Envelope bounds from Coulomb and oscillator tangents

(a) A particle in three dimensions has H = −∇² + V with V = r/2 + √r/2 (ħ²/2m = 1). E(n, ℓ) is the level with n radial nodes and angular momentum ℓ. Enclose E(0, 1), E(0, 2) and E(1, 0).
(b) As in (a), with V = 2r + √r/2.
(c) As in (a), with V = 8r + √r/2.

Bounds are rounded outwards (lower ones down, upper ones up). Percentage gaps come from the rounded numbers as printed.

(a) Here V′ = 1/2 + 1/(4√r), and
  (r²V′)′ = r + 3√r/8 ≥ 0
  (V′/r)′ = −1/(2r²) − 3/(8r^(5/2)) ≤ 0
So V is convex in −1/r and concave in r². It lies above each tangent A − Z/r, with levels A − Z²/(2n + 2ℓ + 2)², and below each tangent B + ω²r², with levels B + ω(4n + 2ℓ + 3).

E(0, 1). The best Coulomb contact solves r³V′ = 8, near r = 2.29. At r = 9/4, Z = r²V′ = 27/8 and A = V + rV′ = 27/8, so E ≥ 27/8 − (27/32)² = 2727/1024 > 2.66. For the oscillator r³V′ = 25/2 near 2.68. At r = 25/9, ω² = V′/(2r) = 117/1000 and B = V − rV′/2 = 95/72, so E ≤ 95/72 + 5√(117/1000) = 95/72 + 3√130/20 < 3.03.

E(0, 2). The best Coulomb contact solves r³V′ = 18, near r = 3.04. At r = 49/16, Z = r²V′ = 3087/512 and A = V + rV′ = 35/8, so E ≥ 35/8 − (1029/1024)² > 3.36. For the oscillator r³V′ = 49/2 near 3.38. At r = 81/25, ω² = V′/(2r) = 575/5832 and B = V − rV′/2 = 297/200, so E ≤ 297/200 + 7√(575/5832) < 3.69.

E(1, 0). The best Coulomb contact solves r³V′ = 8, near r = 2.29. At r = 9/4, Z = r²V′ = 27/8 and A = V + rV′ = 27/8, so E ≥ 27/8 − (27/32)² = 2727/1024 > 2.66. For the oscillator r³V′ = 49/2 near 3.38. At r = 49/16, ω² = V′/(2r) = 36/343 and B = V − rV′/2 = 91/64, so E ≤ 91/64 + 7√(36/343) = 91/64 + 6√7/7 < 3.69.

The bounds, and their gap as a share of the state's kinetic energy, are
level | lower | upper | numerical (uncertified) | kinetic energy (uncertified) | gap
E(0, 1) | 2.66 | 3.03 | 2.926 | 0.843 | 44%
E(0, 2) | 3.36 | 3.69 | 3.591 | 1.05 | 31%
E(1, 0) | 2.66 | 3.69 | 3.452 | 1.01 | 102%

(b) Here V′ = 2 + 1/(4√r), and
  (r²V′)′ = 4r + 3√r/8 ≥ 0
  (V′/r)′ = −2/r² − 3/(8r^(5/2)) ≤ 0
So V is convex in −1/r and concave in r².

E(0, 1). The best Coulomb contact solves r³V′ = 8, near r = 1.54. At r = 25/16, Z = r²V′ = 1375/256 and A = V + rV′ = 115/16, so E ≥ 115/16 − (1375/1024)² > 5.38. For the oscillator r³V′ = 25/2 near 1.79. At r = 16/9, ω² = V′/(2r) = 315/512 and B = V − rV′/2 = 41/18, so E ≤ 41/18 + 5√(315/512) = 41/18 + 15√70/32 < 6.20.

E(0, 2). The best Coulomb contact solves r³V′ = 18, near r = 2.02. At r = 49/25, Z = r²V′ = 20923/2500 and A = V + rV′ = 889/100, so E ≥ 889/100 − (20923/15000)² > 6.94. For the oscillator r³V′ = 49/2 near 2.24. At r = 9/4, ω² = V′/(2r) = 13/27 and B = V − rV′/2 = 45/16, so E ≤ 45/16 + 7√(13/27) = 45/16 + 7√39/9 < 7.67.

E(1, 0). The best Coulomb contact solves r³V′ = 8, near r = 1.54. At r = 25/16, Z = r²V′ = 1375/256 and A = V + rV′ = 115/16, so E ≥ 115/16 − (1375/1024)² > 5.38. For the oscillator r³V′ = 49/2 near 2.24. At r = 9/4, ω² = V′/(2r) = 13/27 and B = V − rV′/2 = 45/16, so E ≤ 45/16 + 7√(13/27) = 45/16 + 7√39/9 < 7.67.

The bounds, and their gap as a share of the state's kinetic energy, are
level | lower | upper | numerical (uncertified) | kinetic energy (uncertified) | gap
E(0, 1) | 5.38 | 6.20 | 5.987 | 1.89 | 43%
E(0, 2) | 6.94 | 7.67 | 7.480 | 2.37 | 31%
E(1, 0) | 5.38 | 7.67 | 7.195 | 2.28 | 100%

(c) Here V′ = 8 + 1/(4√r), and
  (r²V′)′ = 16r + 3√r/8 ≥ 0
  (V′/r)′ = −8/r² − 3/(8r^(5/2)) ≤ 0
So V is convex in −1/r and concave in r².

E(0, 1). The best Coulomb contact solves r³V′ = 8, near r = 0.990. At r = 1, Z = r²V′ = 33/4 and A = V + rV′ = 67/4, so E ≥ 67/4 − (33/16)² = 3199/256 > 12.49. For the oscillator r³V′ = 25/2 near 1.15. At r = 121/100, ω² = V′/(2r) = 4525/1331 and B = V − rV′/2 = 2101/400, so E ≤ 2101/400 + 5√(4525/1331) < 14.48.

E(0, 2). The best Coulomb contact solves r³V′ = 18, near r = 1.30. At r = 49/36, Z = r²V′ = 39445/2592 and A = V + rV′ = 1631/72, so E ≥ 1631/72 − (39445/15552)² > 16.21. For the oscillator r³V′ = 49/2 near 1.44. At r = 36/25, ω² = V′/(2r) = 4925/1728 and B = V − rV′/2 = 621/100, so E ≤ 621/100 + 7√(4925/1728) < 18.03.

E(1, 0). The best Coulomb contact solves r³V′ = 8, near r = 0.990. At r = 1, Z = r²V′ = 33/4 and A = V + rV′ = 67/4, so E ≥ 67/4 − (33/16)² = 3199/256 > 12.49. For the oscillator r³V′ = 49/2 near 1.44. At r = 25/16, ω² = V′/(2r) = 328/125 and B = V − rV′/2 = 215/32, so E ≤ 215/32 + 7√(328/125) < 18.06.

The bounds, and their gap as a share of the state's kinetic energy, are
level | lower | upper | numerical (uncertified) | kinetic energy (uncertified) | gap
E(0, 1) | 12.49 | 14.48 | 13.965 | 4.57 | 44%
E(0, 2) | 16.21 | 18.03 | 17.580 | 5.76 | 32%
E(1, 0) | 12.49 | 18.06 | 16.914 | 5.54 | 101%